Handy–Bessis bounds for the well cosh 3x − 0.5 cosh 2x + 5 cosh x

A particle on the whole line has H = p² + V, with V = cosh 3x − 0.5 cosh 2x + 5 cosh x and ħ = 2m = 1. Bound the lowest level, E₀.

Bounds, including derived ones, are rounded outwards (lower ones down, upper ones up). Widths and widening factors come from the printed numbers.

In z = eˣ the potential is 0.5z³ − 0.25z² + 2.5z + 2.5z⁻¹ − 0.25z⁻² + 0.5z⁻³, and a prime is d/dx = z d/dz. The lowest state has no node, so μₜ = ∫zᵗψ dx are the moments of a positive measure. For a test function h, (H − E)h = R with
  R = −h″ + (0.5z³ − 0.25z² + 2.5z + 2.5z⁻¹ − 0.25z⁻² + 0.5z⁻³ − E)h.
At E = E₀, ∫Rψ dx = 0. Taking h = zᵗ for any integer t gives
  0.5μₜ₊₃ − 0.25μₜ₊₂ + 2.5μₜ₊₁ − [t² + E]μₜ + 2.5μₜ₋₁ − 0.25μₜ₋₂ + 0.5μₜ₋₃ = 0
With μ₀ = 1 and μ₋ₜ = μₜ, in terms of E, μ₁ and μ₂,
  μ₃ = E − 5μ₁ + 0.5μ₂
  μ₄ = −5 + 0.5E + 2Eμ₁ − 5.75μ₂
  μ₅ = −2 − 4.75E + 19μ₁ + Eμ₁ + 2.625μ₂ + 2Eμ₂
  μ₆ = (368 + 210E + 32E² − 1280μ₁ − 312Eμ₁ + 545μ₂ + 32Eμ₂)/16
  μ₇ = (−4432 + 1002E + 64E² − 3552μ₁ + 1576Eμ₁ + 128E²μ₁ − 5827μ₂ − 656Eμ₂)/32

Their Hankel matrix must be positive, also when weighted by z. Where that fails, some h has R > 0, which the integral above forbids at E₀. At E = 7,
  h = z² − 7z + 15.6 − 7z⁻¹ + z⁻²
  h″ = 4z² − 7z − 7z⁻¹ + 4z⁻²
  R = 0.5z⁵ − 3.75z⁴ + 12.05z³ − 35.9z² + 99.75z − 144.7 + 99.75z⁻¹ − 35.9z⁻² + 12.05z⁻³ − 3.75z⁻⁴ + 0.5z⁻⁵
R is positive for z > 0, with minimum 0.60 at z ≈ 1.00. As h > 0 too, the local energy E + R/h exceeds E, and E₀ > 7 (Barta).
At E = 8.3,
  h = z⁶ − 30z⁵ + 380z⁴ − 2650z³ + 11076z² − 27903.5z + 39740.8 − 27903.5z⁻¹ + 11076z⁻² − 2650z⁻³ + 380z⁻⁴ − 30z⁻⁵ + z⁻⁶
  h″ = 36z⁶ − 750z⁵ + 6080z⁴ − 23850z³ + 44304z² − 27903.5z − 27903.5z⁻¹ + 44304z⁻² − 23850z⁻³ + 6080z⁻⁴ − 750z⁻⁵ + 36z⁻⁶
  R = 0.5z⁹ − 15.25z⁸ + 200z⁷ − 1539.3z⁶ + 8152z⁵ − 32655z⁴ + 101339.275z³ − 236615.5z² + 399910.925z − 477554.14 + 399910.925z⁻¹ − 236615.5z⁻² + 101339.275z⁻³ − 32655z⁻⁴ + 8152z⁻⁵ − 1539.3z⁻⁶ + 200z⁻⁷ − 15.25z⁻⁸ + 0.5z⁻⁹
R is positive for z > 0, with minimum 0.96 at z ≈ 0.498 and 2.01. Also h > 0, so E₀ > 8.3.
At E = 9.5,
  h = z³ − 11z² + 45z − 76 + 45z⁻¹ − 11z⁻² + z⁻³
  h″ = 9z³ − 44z² + 45z + 45z⁻¹ − 44z⁻² + 9z⁻³
  R = 0.5z⁶ − 5.75z⁵ + 27.75z⁴ − 95.25z³ + 305z² − 707z + 953.5 − 707z⁻¹ + 305z⁻² − 95.25z⁻³ + 27.75z⁻⁴ − 5.75z⁻⁵ + 0.5z⁻⁶
R is positive for z > 0, with minimum 0.49 at z ≈ 0.588 and 1.70. Here h changes sign at z ≈ 0.382 and 2.62. Kept only where h < 0, so that hR < 0, the test function is a trial state of energy below E, so E₀ < 9.5.
At E = 8.4,
  h = z⁵ − 21z⁴ + 186z³ − 887z² + 2403z − 3516.8 + 2403z⁻¹ − 887z⁻² + 186z⁻³ − 21z⁻⁴ + z⁻⁵
  h″ = 25z⁵ − 336z⁴ + 1674z³ − 3548z² + 2403z + 2403z⁻¹ − 3548z⁻² + 1674z⁻³ − 336z⁻⁴ + 25z⁻⁵
  R = 0.5z⁸ − 10.75z⁷ + 100.75z⁶ − 575.9z⁵ + 2403.15z⁴ − 7865.8z³ + 19557.75z² − 34698.95z + 42185.62 − 34698.95z⁻¹ + 19557.75z⁻² − 7865.8z⁻³ + 2403.15z⁻⁴ − 575.9z⁻⁵ + 100.75z⁻⁶ − 10.75z⁻⁷ + 0.5z⁻⁸
R is positive for z > 0, with minimum 0.48 at z ≈ 0.634 and 1.58. Here h changes sign at z ≈ 0.265 and 3.78, so E₀ < 8.4.
The table has the best bounds found as more moments are used, each with an exactly checked h. Diagonalization guides the search for E. The interval's width is relative to the first excitation energy, E₁ − E₀ ≈ 6.29.

moments | matrix size | E₀ | width | seconds
z⁻³ to z³ | 4 | ≥ 5.4 | — | 0.02
z⁻⁴ to z⁴ | 5 | ≥ 5.4 | — | 0.03
z⁻⁵ to z⁵ | 6 | ≥ 7.3 | — | 0.04
z⁻⁶ to z⁶ | 7 | [7.3, 9.2] | 0.30 | 0.04
z⁻⁷ to z⁷ | 8 | [8.14, 9.2] | 0.17 | 0.05
z⁻⁸ to z⁸ | 9 | [8.14, 8.39] | 0.040 | 0.05
z⁻¹⁰ to z¹⁰ | 11 | [8.310, 8.3316] | 0.0034 | 0.08
z⁻¹² to z¹² | 13 | [8.3254, 8.32728] | 3.0×10⁻⁴ | 0.1
z⁻¹⁴ to z¹⁴ | 15 | [8.32664, 8.32688] | 3.8×10⁻⁵ | 0.1
z⁻¹⁶ to z¹⁶ | 17 | [8.326788, 8.326824] | 5.7×10⁻⁶ | 0.2

With moments from z⁻⁸ to z⁸: leaving out the matrix weighted by z widens the interval to [7.88, 8.39], by a factor of 2.0.

Let E* be the lowest level for V = cosh 3x − 0.5 cosh 2x + 2.5 cosh x. With test functions h,
  R = −h″ + (0.5z³ − 0.25z² + 1.25z + 1.25z⁻¹ − 0.25z⁻² + 0.5z⁻³ − E)h
  0.5μₜ₊₃ − 0.25μₜ₊₂ + 1.25μₜ₊₁ − [t² + E]μₜ + 1.25μₜ₋₁ − 0.25μₜ₋₂ + 0.5μₜ₋₃ = 0
  μ₃ = E − 2.5μ₁ + 0.5μ₂
  μ₄ = −2.5 + 0.5E + 1.25μ₁ + 2Eμ₁ − 3.25μ₂
  μ₅ = −0.75 − 2.25E + 3.375μ₁ + Eμ₁ + 5.125μ₂ + 2Eμ₂
At E = 5.4,
  h = z⁴ − 17z³ + 116z² − 389z + 629 − 389z⁻¹ + 116z⁻² − 17z⁻³ + z⁻⁴
  h″ = 16z⁴ − 153z³ + 464z² − 389z − 389z⁻¹ + 464z⁻² − 153z⁻³ + 16z⁻⁴
  R = 0.5z⁷ − 8.75z⁶ + 63.5z⁵ − 266.15z⁴ + 802.8z³ − 1949.9z² + 3580.85z − 4444.1 + 3580.85z⁻¹ − 1949.9z⁻² + 802.8z⁻³ − 266.15z⁻⁴ + 63.5z⁻⁵ − 8.75z⁻⁶ + 0.5z⁻⁷
R is positive for z > 0, with minimum 1.6 at z ≈ 1.00. Also h > 0, so E* > 5.4.
At E = 5.67,
  h = z⁵ − 23z⁴ + 220z³ − 1120z² + 3198z − 4820 + 3198z⁻¹ − 1120z⁻² + 220z⁻³ − 23z⁻⁴ + z⁻⁵
  h″ = 25z⁵ − 368z⁴ + 1980z³ − 4480z² + 3198z + 3198z⁻¹ − 4480z⁻² + 1980z⁻³ − 368z⁻⁴ + 25z⁻⁵
  R = 0.5z⁸ − 11.75z⁷ + 117z⁶ − 674.42z⁵ + 2653.66z⁴ − 7865.9z³ + 17913.15z² − 30181.66z + 36104.4 − 30181.66z⁻¹ + 17913.15z⁻² − 7865.9z⁻³ + 2653.66z⁻⁴ − 674.42z⁻⁵ + 117z⁻⁶ − 11.75z⁻⁷ + 0.5z⁻⁸
R is positive for z > 0, with minimum 1.2 at z ≈ 0.658 and 1.52. Here h changes sign at z ≈ 0.252 and 3.96, so E* < 5.67.
Moments from z⁻¹⁶ to z¹⁶ put E* in [5.614989, 5.6150073], and E* − E₀ in [−2.7118350, −2.7117807].